Temple and Schur bounds for Fe₄ as a sulfide-bridged cubane

All 4 sites are Fe²⁺ (s = 2). H = Σ J Sᵢ·Sⱼ over 6 bonds (model values, cm⁻¹):
J = 130 on 1–2
J = 100 on 1–4, 2–3, 2–4, 3–4
J = 70 on 1–3
Bound E(S), the lowest energy of total spin S, and find the ground state's spin.

Bounds are rounded outwards (lower ones down, upper ones up), and the squared elements w and the terms of Schur's sum are rounded up. Errors and differences come from the printed numbers.

With S(…) summing spins, H is H₀ = 70 S₁·S₃ + 100 S(1,3)·S₄ + 100 S(1,3,4)·S₂ plus V = 30 S₁·S₂. If S(1,3) and S(1,3,4) have spins a and b, H₀ has Kambe's levels ε = −15 a(a+1) + 50 S(S+1) − 1020. Also 30 S₁·S₂ ≥ −30×2×(2 + 1) = −180.

By Weyl, a sector's nth level is at least its nth ε − 180; ρ is this bound for n = 2. Its first Kambe state has ⟨H⟩ = η ≥ E, where each bond of V adds J × projection factors × the dot product of the groups it joins. V's squared elements w to other states follow from 6j symbols, and only nonzero ones are listed. Temple gives E ≥ η − Σw/(ρ − η) if η < ρ. The Schur complement gives E ≥ L if L < ρ and Σ w/(ε − 180 − L) ≤ η − L.

S = 0, 5 multiplets: (a, b) = (4, 2) at ε = −1320, (3, 2) at −1200, (2, 2) at −1110, (1, 2) at −1050, …
  η = −1320 + 30×(5/6)×(−6) = −1470, and ρ = −1380.
  To (3, 2) at −1200: w = 30²×9/7 < 1158
  Temple: E ≥ −1470 − 1158/90 ≥ −1482.87.
  Schur: L = −1481.42 works, as 1158/101.42 ≤ 11.418 ≤ 11.42.

S = 1, 12 multiplets: (a, b) = (4, 2) at ε = −1220, (4, 3) at −1220, (3, 1) at −1100, (3, 2) at −1100, …
  η = −1220 + 30×(5/6)×(−5) = −1345. The lowest ε is degenerate, so Weyl's E ≥ −1400 stands.

Diagonalization certifies −1476.6322 ≤ E(0) ≤ −1476.6321. Errors from that upper end, relative to η − E ≈ −1470 + 1476.6321 = 6.6321, with Schur and Ritz keeping the lowest Kambe states exactly:
  Weyl: ≥ −1500 (352%)
  Temple: ≥ −1482.87 (94%)
  1 state: ≥ −1481.42 (72%), ≤ −1470 (100%)
  2 states: ≥ −1476.93 (4.5%), ≤ −1476.21 (6.4%)
  3 states: ≥ −1476.647 (0.22%), ≤ −1476.608 (0.36%)
  4 states: ≥ −1476.6332 (0.017%), ≤ −1476.6307 (0.021%)
Second-order perturbation theory, −1470 − 1158/120 ≈ −1479.65, is too low by 46% of η − E.

For other spins Weyl gives E(2) ≥ −1200 from (4, 2), E(3) ≥ −900 from (4, 2), E(4) ≥ −500 from (4, 2), and no less for the rest. So S = 0 is lowest, by between −1400 + 1476.6321 = 76.6321 and −1345 + 1476.6322 = 131.6322 cm⁻¹.